Checking a proposed bound for eight Majorana fermions with nine couplings

The γᵢ are Hermitian, with γᵢγⱼ + γⱼγᵢ = 2δᵢⱼ, and act on 16 states, of both fermion parities. A string is a Hermitian product such as iγ₁γ₂, and squares to 1. A bound on the lowest eigenvalue E₀ is claimed by adding the numbered lines. Is the proof sound, and is the claim true?
  (a) H = −iγ₁γ₈ + γ₁γ₂γ₄γ₆ + γ₁γ₂γ₆γ₇ + γ₁γ₃γ₄γ₇ + γ₁γ₃γ₅γ₆ − γ₂γ₄γ₅γ₈ + γ₂γ₅γ₆γ₈ + γ₃γ₅γ₇γ₈ + γ₄γ₅γ₇γ₈
    (1) γ₁γ₃γ₅γ₆ ≥ −1
    (2) γ₁γ₃γ₄γ₇ ≥ −1
    (3) γ₁γ₂γ₄γ₆ + γ₁γ₂γ₆γ₇ − iγ₁γ₈ + γ₃γ₅γ₇γ₈ + γ₄γ₅γ₇γ₈ ≥ −√5, as these anticommute
    (4) −γ₂γ₄γ₅γ₈ + γ₂γ₅γ₆γ₈ ≥ −√2, as these anticommute
    Claim: E₀ ≥ −2 − √2 − √5
  (b) H = −iγ₁γ₈ − 2γ₁γ₂γ₄γ₆ + γ₁γ₂γ₆γ₇ + γ₁γ₃γ₄γ₇ − 2γ₁γ₃γ₅γ₆ + γ₂γ₄γ₅γ₈ − 2γ₂γ₅γ₆γ₈ − 2γ₃γ₅γ₇γ₈ + γ₄γ₅γ₇γ₈
    (1) −2γ₁γ₂γ₄γ₆ ≥ −2
    (2) −2γ₁γ₃γ₅γ₆ ≥ −2
    (3) γ₁γ₃γ₄γ₇ ≥ −1
    (4) γ₁γ₂γ₆γ₇ − iγ₁γ₈ − 2γ₃γ₅γ₇γ₈ + γ₄γ₅γ₇γ₈ ≥ −√7, as these anticommute
    (5) γ₂γ₄γ₅γ₈ − 2γ₂γ₅γ₆γ₈ ≥ −2, as when one string is ±1 the rest have mean 0
    Claim: E₀ ≥ −7 − √7

Proved bounds are rounded outwards (lower ones down, upper ones up). Percentages come from the rounded numbers as printed.

(a) Line by line:
(1) (γ₁γ₃γ₅γ₆)² = 1, so the minimum is −1.
(2) (γ₁γ₃γ₄γ₇)² = 1, so the minimum is −1.
(3) γ₁γ₂γ₄γ₆ and γ₃γ₅γ₇γ₈ commute, and leave the cross term 2(γ₁γ₂γ₄γ₆)(γ₃γ₅γ₇γ₈) = −2γ₁γ₂γ₃γ₄γ₅γ₆γ₇γ₈. The square is 5 − 2γ₁γ₂γ₃γ₄γ₅γ₆γ₇γ₈, so the minimum is −√7, not −√5.
(4) (−γ₂γ₄γ₅γ₈ + γ₂γ₅γ₆γ₈)² = 2, so the minimum is −√2.
The left sides add up to H. With line (3) corrected, the argument proves only E₀ ≥ −1 − 1 − √7 − √2 = −2 − √2 − √7 ≥ −6.0600, against the claimed −2 − √2 − √5 ≈ −5.6503.

For an upper bound, start from the state with γ₁γ₂γ₄γ₆ = γ₁γ₃γ₅γ₆ = γ₁γ₃γ₄γ₇ = γ₂γ₅γ₆γ₈ = −1. With c = cos θ and s = sin θ, U = exp(iθG/2) has U†PU = cP + i·sPG if P anticommutes with G. Apply U in turn for
  G = iγ₄γ₇, c₁ = 15/17, s₁ = −8/17
  G = iγ₁γ₃γ₄γ₆γ₇γ₈, c₂ = 24/25, s₂ = −7/25
  G = iγ₄γ₆, c₃ = 24/25, s₃ = −7/25
  G = γ₁γ₂γ₅γ₆, c₄ = 40/41, s₄ = 9/41
Only products of the fixed strings have nonzero means in the starting state, so ⟨iγ₁γ₈⟩ = c₃s₄ = 216/1025, ⟨γ₁γ₂γ₄γ₆⟩ = ⟨γ₃γ₅γ₇γ₈⟩ = −c₁c₂c₄ = −576/697, ⟨γ₁γ₂γ₆γ₇⟩ = s₁c₂c₃c₄ = −36864/87125, ⟨γ₁γ₃γ₄γ₇⟩ = ⟨γ₂γ₅γ₆γ₈⟩ = −c₃c₄ = −192/205, ⟨γ₁γ₃γ₅γ₆⟩ = −c₂c₃c₄ = −4608/5125, ⟨γ₂γ₄γ₅γ₈⟩ = −s₃ = 7/25, ⟨γ₄γ₅γ₇γ₈⟩ = s₂c₃c₄ = −1344/5125. This gives ⟨H⟩ = −216/1025 − 576/697 − 36864/87125 − 192/205 − 4608/5125 − 7/25 − 192/205 − 576/697 − 1344/5125 ≤ −5.6011. That does not contradict the claim.

On any set of mutually anticommuting strings P, Σ⟨P⟩² ≤ 1, because the operator Σ⟨P⟩P has the mean Σ⟨P⟩² and squares to that same number. These inequalities can be added with weights. The weighted sets
  1 × {iγ₁γ₈, γ₁γ₃γ₄γ₇, γ₂γ₄γ₅γ₈}
  1 × {iγ₁γ₈, γ₂γ₄γ₅γ₈, γ₂γ₅γ₆γ₈}
  1 × {iγ₁γ₈, γ₁γ₂γ₄γ₆, γ₁γ₂γ₆γ₇, γ₄γ₅γ₇γ₈}
  1 × {iγ₁γ₈, γ₁γ₃γ₅γ₆, γ₂γ₄γ₅γ₈, γ₄γ₅γ₇γ₈}
  1 × {iγ₁γ₈, γ₁γ₂γ₆γ₇, γ₃γ₅γ₇γ₈, γ₄γ₅γ₇γ₈}
add up to 5⟨iγ₁γ₈⟩² + ⟨γ₁γ₂γ₄γ₆⟩² + 2⟨γ₁γ₂γ₆γ₇⟩² + ⟨γ₁γ₃γ₄γ₇⟩² + ⟨γ₁γ₃γ₅γ₆⟩² + 3⟨γ₂γ₄γ₅γ₈⟩² + ⟨γ₂γ₅γ₆γ₈⟩² + ⟨γ₃γ₅γ₇γ₈⟩² + 3⟨γ₄γ₅γ₇γ₈⟩² ≤ 5. By Cauchy–Schwarz, with each squared coupling divided by its coefficient in that sum,
  ⟨H⟩² ≤ 5·(1/5 + 1 + 1/2 + 1 + 1 + 1/3 + 1 + 1 + 1/3) = 191/6,
so E₀ ≥ −5.6422. The claim is true, though its proof was not sound.

Hence −5.6422 ≤ E₀ ≤ −5.6011, a gap of 0.73% of the trial energy's depth below the spectrum's mean (at 0). Numerically (uncertified) E₀ ≈ −5.6196, so the lower bound has 55% of the slack.

(b) Line by line:
(1) (−2γ₁γ₂γ₄γ₆)² = 4, so the minimum is −2.
(2) (−2γ₁γ₃γ₅γ₆)² = 4, so the minimum is −2.
(3) (γ₁γ₃γ₄γ₇)² = 1, so the minimum is −1.
(4) (γ₁γ₂γ₆γ₇ − iγ₁γ₈ − 2γ₃γ₅γ₇γ₈ + γ₄γ₅γ₇γ₈)² = 7, so the minimum is −√7.
(5) (γ₂γ₄γ₅γ₈ − 2γ₂γ₅γ₆γ₈)² = 5, so the minimum is −√5, not −2. It is reached where no one string is ±1.
The left sides add up to H. With line (5) corrected, the argument proves only E₀ ≥ −2 − 2 − 1 − √7 − √5 = −5 − √5 − √7 ≥ −9.8819, against the claimed −7 − √7 ≈ −9.6458.

For an upper bound, start from the state with γ₁γ₂γ₄γ₆ = γ₁γ₃γ₅γ₆ = γ₂γ₅γ₆γ₈ = γ₃γ₅γ₇γ₈ = 1. Apply U in turn for
  G = iγ₄γ₆, c₁ = 24/25, s₁ = −7/25
  G = iγ₄γ₇, c₂ = 40/41, s₂ = 9/41
Then ⟨iγ₁γ₈⟩ = ⟨γ₄γ₅γ₇γ₈⟩ = 0, ⟨γ₁γ₂γ₄γ₆⟩ = ⟨γ₃γ₅γ₇γ₈⟩ = c₂ = 40/41, ⟨γ₁γ₂γ₆γ₇⟩ = −s₂ = −9/41, ⟨γ₁γ₃γ₄γ₇⟩ = ⟨γ₁γ₃γ₅γ₆⟩ = ⟨γ₂γ₅γ₆γ₈⟩ = c₁ = 24/25, ⟨γ₂γ₄γ₅γ₈⟩ = s₁c₂ = −56/205. This gives ⟨H⟩ = −2·(40/41) − 9/41 + 24/25 − 2·(24/25) − 56/205 − 2·(24/25) − 2·(40/41) = −7457/1025 ≤ −7.2751. That does not contradict the claim.

The weighted sets
  1 × {iγ₁γ₈, γ₁γ₃γ₄γ₇, γ₂γ₄γ₅γ₈}
  2 × {iγ₁γ₈, γ₂γ₄γ₅γ₈, γ₂γ₅γ₆γ₈}
  2 × {iγ₁γ₈, γ₁γ₂γ₄γ₆, γ₁γ₂γ₆γ₇, γ₄γ₅γ₇γ₈}
  2 × {iγ₁γ₈, γ₁γ₃γ₅γ₆, γ₂γ₄γ₅γ₈, γ₄γ₅γ₇γ₈}
  2 × {iγ₁γ₈, γ₁γ₂γ₆γ₇, γ₃γ₅γ₇γ₈, γ₄γ₅γ₇γ₈}
add up to 9⟨iγ₁γ₈⟩² + 2⟨γ₁γ₂γ₄γ₆⟩² + 4⟨γ₁γ₂γ₆γ₇⟩² + ⟨γ₁γ₃γ₄γ₇⟩² + 2⟨γ₁γ₃γ₅γ₆⟩² + 5⟨γ₂γ₄γ₅γ₈⟩² + 2⟨γ₂γ₅γ₆γ₈⟩² + 2⟨γ₃γ₅γ₇γ₈⟩² + 6⟨γ₄γ₅γ₇γ₈⟩² ≤ 9. By Cauchy–Schwarz,
  ⟨H⟩² ≤ 9·(1/9 + 4/2 + 1/4 + 1 + 4/2 + 1/5 + 4/2 + 4/2 + 1/6) = 1751/20,
so E₀ ≥ −9.3569. The claim is true, though its proof was not sound.

Hence −9.3569 ≤ E₀ ≤ −7.2751, a gap of 29% of the trial energy's depth below the spectrum's mean (at 0). Numerically E₀ ≈ −7.4265, so the lower bound has 93% of the slack.